OH⁸⁺ at a bond length of 1, 5gσ state: a lower bound for an excited state, by cutting at its nodes

An electron moves around two fixed nuclei on the z axis: A, of charge 8, at z = −0.5, and B, of charge 1, at z = 0.5. Its distances are a from A and b from B. In atomic units, without the constant Coulomb energy between A and B,
  H = −∇²/2 + V, with V = −8/a − 1/b.
Use the prolate spheroidal coordinates λ = a + b and μ = a − b, and let p = λ² − μ², so that λ ≥ 1, −1 ≤ μ ≤ 1 and V = 14μ/p − 18λ/p. The eigenfunctions with angular momentum 0 about the axis can be taken to be a function of λ times a function of μ. E is the energy of the one with no nodes in λ and four nodes in μ, named here by its united-atom limit. Numerically, E ≈ −1.63585 (computed). The task is to prove E ≥ −1.64 without a basis set.

On functions of λ and μ, 0.5p(H + 1.64) acts as the sum of
  L = −(λ² − 1)∂²/∂λ² − 2λ∂/∂λ + 0.82λ² − 9λ and
  M = −(1 − μ²)∂²/∂μ² + 2μ∂/∂μ + 7μ − 0.82μ².
Let F be L's eigenvalue with no nodes, and G be M's with four nodes. If −1.64 is replaced by a higher energy, F + G falls, because p > 0, and it vanishes at E. So the claim is that F + G ≥ 0. Numerically F ≈ −19.8475 and G ≈ 19.9022, so the two lower bounds can afford to lose 0.0547 between them.

To bound an eigenvalue with n nodes, cut the range at any n points. Vanishing there is n conditions, so by the min–max principle the eigenvalue is at least the lowest of the pieces' own lowest eigenvalues, for functions that vanish at the cuts. Nothing is lost if the cuts are at the true nodes. By Barta's inequality, a piece's lowest eigenvalue is at least the infimum of w = Lφ/φ, or Mφ/φ, for any smooth φ that is positive inside it. Take φ to be exp(−S) times a factor that vanishes at the cuts, with separate coefficients in S on each piece. Each round works on one variable, and first tries moving its cuts, if any are free to move. If there are none, or that wins back too little of the loss, it adds a term instead. The terms to try are drawn at random from a short list, with some constants sized from the computed mean of λ. They are judged by the total over the pieces, since moving the cuts can share out a gain. Optimized values are only computed. The losses come from the printed numbers, as does the final percentage, which is rounded up.

λ needs no cut.
On λ ≥ 1, with φ = exp(−αλ),
  w = −α²(λ² − 1) + (2α − 9)λ + 0.82λ².
The best choice is α ≈ 0.188, for which inf w ≈ −23.7.

First cut μ at the nodes of the united atom's spherical harmonic, μ = −0.86, −0.34, 0.34 and 0.86.
On −1 ≤ μ ≤ −0.86, with φ = (−0.86 − μ) exp(−αμ),
  w = −α²(1 − μ²) + (7 − 2α)μ − 0.82μ² − 2α(1 − μ²)/(−0.86 − μ) − 2μ/(−0.86 − μ).
The best choice is α ≈ 2.92, for which inf w ≈ 12.1.
On −0.86 ≤ μ ≤ −0.34, with φ = (0.86 + μ)(−0.34 − μ) exp(−αμ),
  w = −α²(1 − μ²) + (7 − 2α)μ − 0.82μ² − (−2 + 2.4μ + 6μ²)/((0.86 + μ)(−0.34 − μ)) + 2α(1 − μ²)(−1.2 − 2μ)/((0.86 + μ)(−0.34 − μ)).
The best choice is α ≈ 1.80, for which inf w ≈ 14.5.
On −0.34 ≤ μ ≤ 0.34, with φ = (0.34 + μ)(0.34 − μ) exp(−αμ),
  w = −α²(1 − μ²) + (7 − 2α)μ − 0.82μ² − (6μ² − 2)/((0.34 + μ)(0.34 − μ)) − 4αμ(1 − μ²)/((0.34 + μ)(0.34 − μ)).
The best choice is α ≈ 0.148, for which inf w ≈ 17.3.
On 0.34 ≤ μ ≤ 0.86, with φ = (0.86 − μ)(μ − 0.34) exp(−αμ),
  w = −α²(1 − μ²) + (7 − 2α)μ − 0.82μ² − (−2 − 2.4μ + 6μ²)/((0.86 − μ)(μ − 0.34)) + 2α(1 − μ²)(1.2 − 2μ)/((0.86 − μ)(μ − 0.34)).
The best choice is α ≈ −1.50, for which inf w ≈ 23.2.
On 0.86 ≤ μ ≤ 1, with φ = (μ − 0.86) exp(−αμ),
  w = −α²(1 − μ²) + (7 − 2α)μ − 0.82μ² + 2α(1 − μ²)/(μ − 0.86) + 2μ/(μ − 0.86).
The best choice is α ≈ −2.71, for which inf w ≈ 25.5.

Round 1. The bounds lose 3.9 on F and 7.8 on G, so work on G. The lowest piece is −1 ≤ μ ≤ −0.86. A piece's level rises as it shrinks, so adjust the cuts numerically, towards equal bounds. Rounded, the new cuts are at μ = −0.895, −0.47, 0.156 and 0.792, and inf w on the pieces is 18.82, 18.69, 18.74, 18.69 and 18.75.

Round 2. The bounds lose 3.9 on F and 1.2 on G, so work on F. The best S is about 0.2λ, for which w is −8.5, −12.9, −19.5, −22.6 and 26.1 at λ = 1.1, 1.8, 3.2, 6.7 and 13.5. Try another term in S:
  term | inf w
  ln(5 + λ) | −21.73
  1/(5 + λ) | −20.36
  ln(1 + λ) | −20.50
  λ³ | not tried, as it would send w to −∞ for large λ
Keep 1/(5 + λ), so that S = αλ + β/(5 + λ).

Round 3. The bounds lose 0.51 on F and 1.2 on G, so work on G. An attempt to move the cuts gains little. The piece whose bound is furthest below its own computed level is −0.47 ≤ μ ≤ 0.156, where the best S is about 0.4μ, for which w is 79.8, 21.9, 18.8, 22.3 and 54.3 at μ = −0.44, −0.3, −0.16, −0.02 and 0.11. Try another term in S:
  term | inf w on each piece
  1/(2 − μ) | 19.08, 19.50, 21.05, 19.33, 18.96
  ln(1 + μ²) | 18.96, 19.34, 21.37, 19.78, 18.87
  1/(2 + μ) | 19.06, 19.22, 21.73, 19.86, 18.99
  ln(2 + μ) | 19.07, 19.28, 21.79, 19.81, 18.99
  μ⁴ | 19.07, 19.20, 19.70, 19.16, 18.96
Keep ln(2 + μ), which has the highest total, so that S = αμ + β ln(2 + μ).

Round 4. The bounds lose 0.51 on F and 0.91 on G, so work on G. The lowest piece is 0.792 ≤ μ ≤ 1. A piece's level rises as it shrinks, so adjust the cuts numerically, towards equal bounds. Rounded, the new cuts are at μ = −0.8976, −0.4812, 0.1729 and 0.8029, and inf w on the pieces is 19.763, 19.767, 19.774, 19.761 and 19.771.

Round 5. The bounds lose 0.51 on F and 0.14 on G, so work on F. The best S is about 0.8127λ + 67.4/(5 + λ), for which w is −11.19, −15.84, −19.69, −20.01 and −20.30 at λ = 1.1, 1.8, 3.2, 6.7 and 13.5. Try another term in S:
  term | inf w
  1/(1 + λ) | −19.9156
  ln(λ) | −19.8748
  ln(5 + λ) | −20.0554
  ln(1 + λ) | −20.3509
  1/λ | −19.8605
Keep 1/λ, so that S = αλ + β/(5 + λ) + γ/λ.

Round 6. The bounds lose 0.013 on F and 0.14 on G, so work on G. An attempt to move the cuts gains little. The piece whose bound is furthest below its own computed level is −0.8976 ≤ μ ≤ −0.4812, where the best S is about 4.096μ − 2.07 ln(2 + μ), for which w is 20.17, 20.04, 19.77, 20.27 and 30.85 at μ = −0.88, −0.79, −0.69, −0.6 and −0.51. Try another term in S:
  term | inf w on each piece
  1/(2 + μ) | 19.789, 20.015, 19.774, 19.936, 19.785
  μ⁴ | 19.783, 20.045, 19.779, 19.911, 19.784
  μ³ | 19.789, 19.931, 19.778, 19.923, 19.784
  μ² | 19.790, 20.031, 19.774, 19.928, 19.784
Keep μ², which has the highest total, so that S = αμ + β ln(2 + μ) + γμ².

Round 7. The bounds lose 0.013 on F and 0.13 on G, so work on G. The lowest piece is −0.4812 ≤ μ ≤ 0.1729. A piece's level rises as it shrinks, so adjust the cuts numerically, towards equal bounds. Rounded, the new cuts are at μ = −0.89787, −0.47994, 0.17303 and 0.80393, and inf w on the pieces is 19.864, 19.862, 19.863, 19.863 and 19.863.

Round 8. The bounds lose 0.013 on F and 0.040 on G, so work on G. An attempt to move the cuts gains little. The piece whose bound is furthest below its own computed level is −0.47994 ≤ μ ≤ 0.17303, where the best S is about 5.35899μ − 9.1 ln(2 + μ) + 0.08μ², for which w is 26.310, 19.864, 19.952, 19.871 and 22.601 at μ = −0.45, −0.3, −0.15, −0.01 and 0.12. Try another term in S:
  term | inf w on each piece
  μ⁶ | 19.865, 19.882, 19.959, 19.874, 19.864
  1/(2 + μ) | 19.865, 19.879, 20.000, 19.881, 19.864
  ln(1 + μ²) | 19.865, 19.883, 19.952, 19.875, 19.864
  1/(2 − μ) | 19.865, 19.883, 19.982, 19.875, 19.864
Keep 1/(2 + μ), which has the highest total, so that S = αμ + β ln(2 + μ) + γμ² + δ/(2 + μ).

Round 9. The bounds lose 0.013 on F and 0.038 on G, so work on G. The lowest piece is 0.80393 ≤ μ ≤ 1. A piece's level rises as it shrinks, so adjust the cuts numerically, towards equal bounds. Rounded, the new cuts are at μ = −0.89799, −0.48042, 0.17409 and 0.80439, and inf w on the pieces is 19.8984, 19.8993, 19.8982, 19.8985 and 19.8989.

The bounds are now about −19.8605 and 19.8982, whose sum is safely positive. So it is enough to prove F ≥ −19.88 and G ≥ 19.88. On each piece, try subsets of the terms, and keep the fewest that leave room for rounding. Round their coefficients one at a time, optimizing the rest again. With these rounded coefficients, each piece's inequality is one for a polynomial on an interval, and is proved by Bernstein subdivision:
  λ ≥ 1: φ = exp(−S) with S = 0.763λ + 50/(5 + λ) + 3.6/λ gives w ≥ −19.88
  −1 ≤ μ ≤ −0.89799: φ = (−0.89799 − μ) exp(−S) with S = 32.75 ln(2 + μ) + 10μ² + 8.7/(2 + μ) gives w ≥ 19.88
  −0.89799 ≤ μ ≤ −0.48042: φ = (0.89799 + μ)(−0.48042 − μ) exp(−S) with S = 10.17 ln(2 + μ) + 2.6μ² + 2.8/(2 + μ) gives w ≥ 19.88
  −0.48042 ≤ μ ≤ 0.17409: φ = (0.17409 − μ)(0.48042 + μ) exp(−S) with S = −40.123μ + 121.9 ln(2 + μ) + 6.6μ² + 80/(2 + μ) gives w ≥ 19.88
  0.17409 ≤ μ ≤ 0.80439: φ = (0.80439 − μ)(μ − 0.17409) exp(−S) with S = −2.09μ + 14.6 ln(2 + μ) + 30/(2 + μ) gives w ≥ 19.88
  0.80439 ≤ μ ≤ 1: φ = (μ − 0.80439) exp(−S) with S = 9.77 ln(2 + μ) + 45/(2 + μ) gives w ≥ 19.88
Hence F + G ≥ 0, and E ≥ −1.64, which is within 0.26% of the computed E.